8 to 46 fermions held together by anharmonic springs

N identical fermions move in the three-dimensional continuum at zero total momentum, with H = Σpᵢ²/2m + Σv(rᵢⱼ) over all pairs and v(r) = r² + 0.1 r⁴. Units are ħ = m = 1. They have four spin states. Bound the bottom E of the spectrum when these hold 3 + 3 + 1 + 1, 4 + 4 + 4 + 1, 9 + 9 + 6 + 2 or 20 + 11 + 8 + 7 particles.

Bounds are rounded outwards (lower ones down, upper ones up), with each boson energy in the summary rounded up. Gaps come from the printed numbers.

Pairs. At zero total momentum H is the sum over pairs of ap² + v with a = 2/N (Hall–Post), so an even pair is above that operator's lowest even level, and an odd pair above its lowest odd one. Even pairs outnumber odd ones by at most Σ(column − row) over the Young diagram whose columns are the spin populations.
Stars. H is also half the sum, over each choice of a central particle, of the others moving independently around it in ap² + v with a = 1/(N − 1) (Lévy-Leblond). They must fill its levels by Pauli's rule. Let Fₙ be the sum of the lowest n states; labels such as 1p count the levels within a partial wave. A spin state with n particles then contributes [(N − n)Fₙ + nFₙ₋₁]/2.
Upper bounds come from determinants of oscillator orbitals, the lowest being exp(−r²/2s), filled in the order x, y, z, xx, xy, xz, yy, …. With Q quanta, their internal kinetic energy is (Q + (3/2)(N − 1))/2s, and their potential energy is a sum of Talmi integrals Iₖ, the means of v in the densities r²ᵏ exp(−r²/2s). As v is convex in r², any tangent α + λr² lies below it, and that solvable problem bounds E from the same side (envelope theory).

N = 3 + 3 + 1 + 1. At a = 1/4 the even and odd levels are at least 1.583 and 2.688. The diagram gives 2, so at least 13 of the 28 pairs are odd, and E ≥ 15 × 1.583 + 13 × 2.688 ≥ 58.68. At a = 1/7 the lowest states are at or above 1.182 (1s) and 2.000 (1p ×3), so E ≥ 5 F₃ + 3 F₂ + 7 F₁ = 5 × 5.182 + 3 × 3.182 + 7 × 1.182 ≥ 43.73. The determinant has Q = 4 and ⟨H⟩ = 7.25/s + 14I₀ + 12I₁ + 2I₂. At s = 0.22, I₀, I₁, … ≈ 0.73260, 1.2694, 1.8449, so ⟨H⟩ ≈ 32.955 + 29.179 and E ≤ 62.14. The tangent at r = 0.975 has α ≈ −0.09037 and λ ≈ 1.190, so E ≥ 28α + 14.5√(16λ) ≥ 60.74.

N = 4 + 4 + 4 + 1. At a = 2/13 the even and odd levels are at least 1.229 and 2.080. The diagram gives −3, so on average at least 40.5 of the 78 pairs are odd, and E ≥ 37.5 × 1.229 + 40.5 × 2.080 ≥ 130.3. At a = 1/12 the lowest states are at or above 0.895 (1s) and 1.509 (1p ×3), so E ≥ 13.5 F₄ + 6 F₃ + 6 F₁ = 13.5 × 5.422 + 6 × 3.913 + 6 × 0.895 ≥ 102.0. The determinant has Q = 9 and ⟨H⟩ = 13.5/s + (123/4)I₀ + 36I₁ + (45/4)I₂. At s = 0.176, I₀, I₁, … ≈ 0.57446, 0.98842, 1.4271, so ⟨H⟩ ≈ 76.705 + 69.303 and E ≤ 146.1. The tangent at r = 0.905 has α ≈ −0.067080 and λ ≈ 1.1638, so E ≥ 78α + 27√(26λ) ≥ 143.2.

N = 9 + 9 + 6 + 2. At a = 1/13 the even and odd levels are at least 0.858 and 1.448. The diagram gives −61, so at least 193 of the 325 pairs are odd, and E ≥ 132 × 0.858 + 193 × 1.448 ≥ 392.7. At a = 1/25 the lowest states are at or above 0.614 (1s), 1.032 (1p ×3) and 1.457 (1d ×5), so E ≥ 17 F₉ + 9 F₈ + 10 F₆ + 3 F₅ + 12 F₂ + F₁ = 17 × 10.995 + 9 × 9.538 + 10 × 6.624 + 3 × 5.167 + 12 × 1.646 + 1 × 0.614 ≥ 374.8. The determinant has Q = 34 and ⟨H⟩ = 35.75/s + (1327/16)I₀ + (2341/16)I₁ + (183/16)I₂ + (1031/16)I₃ + (159/8)I₄. At s = 0.126, I₀, I₁, … ≈ 0.40181, 0.68557, 0.98202, 1.2912, 1.6130, so ⟨H⟩ ≈ 283.73 + 260.12 and E ≤ 543.9. The tangent at r = 0.861 has α ≈ −0.054956 and λ ≈ 1.1483, so E ≥ 325α + 71.5√(52λ) ≥ 534.6.

N = 20 + 11 + 8 + 7. At a = 1/23 the even and odd levels are at least 0.641 and 1.078. The diagram gives −246, so on average at least 640.5 of the 1035 pairs are odd, and E ≥ 394.5 × 0.641 + 640.5 × 1.078 ≥ 943. At a = 1/45 the lowest states are at or above 0.455 (1s), 0.763 (1p ×3), 1.076 (1d ×5), 1.082 (2s), 1.392 (1f ×7) and 1.402 (2p ×3), so E ≥ 13 F₂₀ + 10 F₁₉ + 17.5 F₁₁ + 5.5 F₁₀ + 19 F₈ + 23.5 F₇ + 3.5 F₆ = 13 × 23.156 + 10 × 21.754 + 17.5 × 10.598 + 5.5 × 9.206 + 19 × 7.048 + 23.5 × 5.972 + 3.5 × 4.896 ≥ 1046. The determinant has Q = 83 and ⟨H⟩ = 75.25/s + ⟨V⟩. At s = 0.0954, ⟨H⟩ ≈ 789 + 725 and E ≤ 1514. The tangent at r = 0.811 has α ≈ −0.043260 and λ ≈ 1.1315, so E ≥ 1035α + 150.5√(92λ) ≥ 1490.

Summary. The first bound puts every pair in the even level. The gap is between the best lower bound and the upper one, relative to the trial state's kinetic energy.
N | no Pauli rule | parity | stars | envelope | upper bound | gap
3 + 3 + 1 + 1 | 44.32 | 58.68 | 43.73 | 60.74 | 62.14 | 4.2% (envelope)
4 + 4 + 4 + 1 | 95.8 | 130.3 | 102.0 | 143.2 | 146.1 | 3.8% (envelope)
9 + 9 + 6 + 2 | 278.8 | 392.7 | 374.8 | 534.6 | 543.9 | 3.3% (envelope)
20 + 11 + 8 + 7 | 663 | 943 | 1046 | 1490 | 1514 | 3.0% (envelope)
Subtracting the energy of a Gaussian state of as many bosons proves that antisymmetry costs at least 60.74 − 44.36 = 16.38 for N = 8, 143.2 − 96.0 = 47.2 for N = 13, 534.6 − 279.3 = 255.3 for N = 26 and 1490 − 664 = 826 for N = 46.